Is there a complete gap above band 1 of a body-centred cubic lattice with space group Im3̄m?

An atom in the infinite continuum has H = −∇² + V with

V = −[cos(x + y) + cos(x − y) + cyclic] − 2 (cos 2x cos y cos z + cyclic).

Lengths are in units of a/2π and energies of (2πħ/a)²/2m, for a cube of side a. Reciprocal vectors G = (h, j, l) have integer entries with h + j + l even, and |G|² = h² + j² + l². Bound Δ = min E₂(k) − max E₁(k), over the whole Brillouin zone of the primitive cell. “+ cyclic” adds the two images, under x → y → z → x, of all the terms before it in its sum.

Bounds are rounded outwards (lower ones down, upper ones up), and squared distances are rounded up. Percentages and bounds on Δ come from the printed numbers, unless marked “before rounding” or “by slope”.

Term by term, V ≥ v = −(1×6 + 2×3) = −12.

Symmetry and time reversal leave 1/48 of the zone, a tetrahedron with corners Γ = (0, 0, 0), N = (1/2, 1/2, 0), P = (1/2, 1/2, 1/2) and H = (1, 0, 0), where |k|² ≤ 1. Plane waves up to a cutoff give upper bounds. On the rest H(k) ≥ d(G) = (|G| − |k|max)² − 12. If every d exceeds −0.4, subtracting Σ V|G⟩⟨G|V/(d + 0.4) over them (Schur) gives a lower matrix, whose levels below −0.4 are lower bounds at every k. Where a coarse search puts the edges, the two matrices give:

G² up to | waves | least d | E₁ at H | E₂ at N
4 | 19 | (√6 − 1.00)² − 12 ≈ −9.9 | ≤ −2.31, no lower bound | ≤ 0.63, no lower bound
10 | 79 | (√12 − 1.00)² − 12 ≈ −5.9 | ≤ −4.11, no lower bound | ≤ −0.15, no lower bound
16 | 141 | (√18 − 1.00)² − 12 ≈ −1.5 | ≤ −4.41, no lower bound | ≤ −0.42, no lower bound
26 | 321 | (√30 − 1.00)² − 12 ≈ 8.0 | [−4.564, −4.542] | [−0.583, −0.558]
34 | 429 | (√36 − 1.00)² − 12 ≈ 13.0 | [−4.5523, −4.5481] | [−0.5708, −0.5656]

With 429 waves, the symmetry points and corners show that Δ ≤ −0.56 + 4.56 = 4:

k | levels for V = 0 | E₁ | E₂
Γ | 0, 2 (×12) | [−4.56, −4.55] | [−0.48, −0.47]
N | 1/2 (×2) | [−4.56, −4.54] | [−0.58, −0.56]
P | 3/4 (×4) | [−4.56, −4.54] | [−0.53, −0.51]
H | 1 (×6) | [−4.56, −4.54] | [−0.56, −0.54]

In between, use that H(k) − |k|² is affine in k. Cut the domain into eight cells and freeze the lowest state of each centre. Its energy is at least E₁ and convex in k, so the corners prove E₁ ≤ −4.46:

corners (worst 6 cells) | top Ritz value there
(1/2, 0, 0), (3/4, 1/4, 0), (3/4, 1/4, 1/4), H | −4.46, −4.52, −4.49, −4.46
(1/2, 0, 0), N, (1/2, 1/4, 1/4), (3/4, 1/4, 1/4) | −4.46, −4.46, −4.53, −4.49
(1/2, 0, 0), N, (3/4, 1/4, 1/4), (3/4, 1/4, 0) | −4.46, −4.46, −4.49, −4.52
(1/2, 1/4, 1/4), N, P, (3/4, 1/4, 1/4) | −4.53, −4.46, −4.46, −4.49
(1/4, 1/4, 0), N, (1/4, 1/4, 1/4), (1/2, 0, 0) | −4.53, −4.46, −4.50, −4.46
(1/4, 1/4, 1/4), N, (1/2, 1/4, 1/4), (1/2, 0, 0) | −4.50, −4.46, −4.53, −4.46

For E₂, cut the domain afresh, and in each cell add to the lower matrix a large multiple of the projector on the centre's lowest state. That has rank one, so the least eigenvalue μ is still at most E₂. For any point c, μ − |k − c|² is concave in k, so its least value at the corners bounds the whole cell. With rounded entries this gives E₂ ≥ −0.69:

corners (worst 6 cells) | μ there | c | squared distance to c | least difference
(1/2, 0, 0), (3/4, 1/4, 0), (3/4, 1/4, 1/4), H | −0.61, −0.57, −0.58, −0.63 | (0.77, 0.02, 0.02) | 0.08, 0.06, 0.11, 0.06 | −0.69
(1/4, 1/4, 0), N, (1/4, 1/4, 1/4), (1/2, 0, 0) | −0.54, −0.65, −0.55, −0.60 | (0.5, 0.3, 0) | 0.07, 0.04, 0.13, 0.09 | −0.69
(1/2, 0, 0), N, (1/2, 1/4, 1/4), (3/4, 1/4, 1/4) | −0.60, −0.61, −0.56, −0.60 | (0.56, 0.26, 0.06) | 0.08, 0.07, 0.04, 0.08 | −0.68
(1/2, 0, 0), N, (3/4, 1/4, 1/4), (3/4, 1/4, 0) | −0.60, −0.60, −0.60, −0.57 | (0.56, 0.25, 0.06) | 0.07, 0.07, 0.08, 0.04 | −0.68
(1/4, 1/4, 1/4), N, (1/2, 1/4, 1/4), (1/2, 0, 0) | −0.55, −0.63, −0.57, −0.60 | (0.5, 0.28, 0) | 0.13, 0.05, 0.07, 0.08 | −0.68
(1/4, 1/4, 1/4), N, P, (1/2, 1/4, 1/4) | −0.58, −0.62, −0.61, −0.56 | (0.47, 0.47, 0.24) | 0.10, 0.06, 0.07, 0.05 | −0.68

Conversely, E₁ ≥ −4.5523 at H and E₂ ≤ −0.5656 at N, so Δ ≤ 3.9867. The slack is the distance to that, as a share of its size. Now bisect the worst cell repeatedly, each half keeping its parent's bound if that is better. Here the corner values and distances aren't rounded. For comparison, the last column uses only that √(E + 12) has slope at most 1 in k, with at least as many cells.

cells | max E₁ ≤ | min E₂ ≥ | Δ ≥ | slack | time | Δ ≥, by slope
1 + 1 | −4.22 | −1.07 | 3.15 | 21% | 0.2 s | −3.01
8 + 8 | −4.46 | −0.69 | 3.77 | 5.4% | 1.7 s | 0.48
40 + 40 | −4.515 | −0.606 | 3.909 | 1.9% | 8.1 s | 1.73
200 + 200 | −4.536 | −0.573 | 3.963 | 0.59% | 43 s | 2.56

So 3.963 ≤ Δ ≤ 3.9867, and the gap is complete. Before rounding, the cutoff's uncertainty in the two levels behind the upper bound makes up 40% of this interval. The cells that could still hold the edges are too spread out to locate them.

The same proof at other depths gives:

V scaled by | max E₁ | min E₂ | Δ
0.25 | [0.21, 0.22] | [0.57, 0.59] | [0.35, 0.38]
0.5 | [−1.08, −1.06] | [0.54, 0.56] | [1.60, 1.64]
0.75 | [−2.71, −2.68] | [0.23, 0.24] | [2.91, 2.95]
1 | [−4.5523, −4.536] | [−0.573, −0.5656] | [3.963, 3.9867]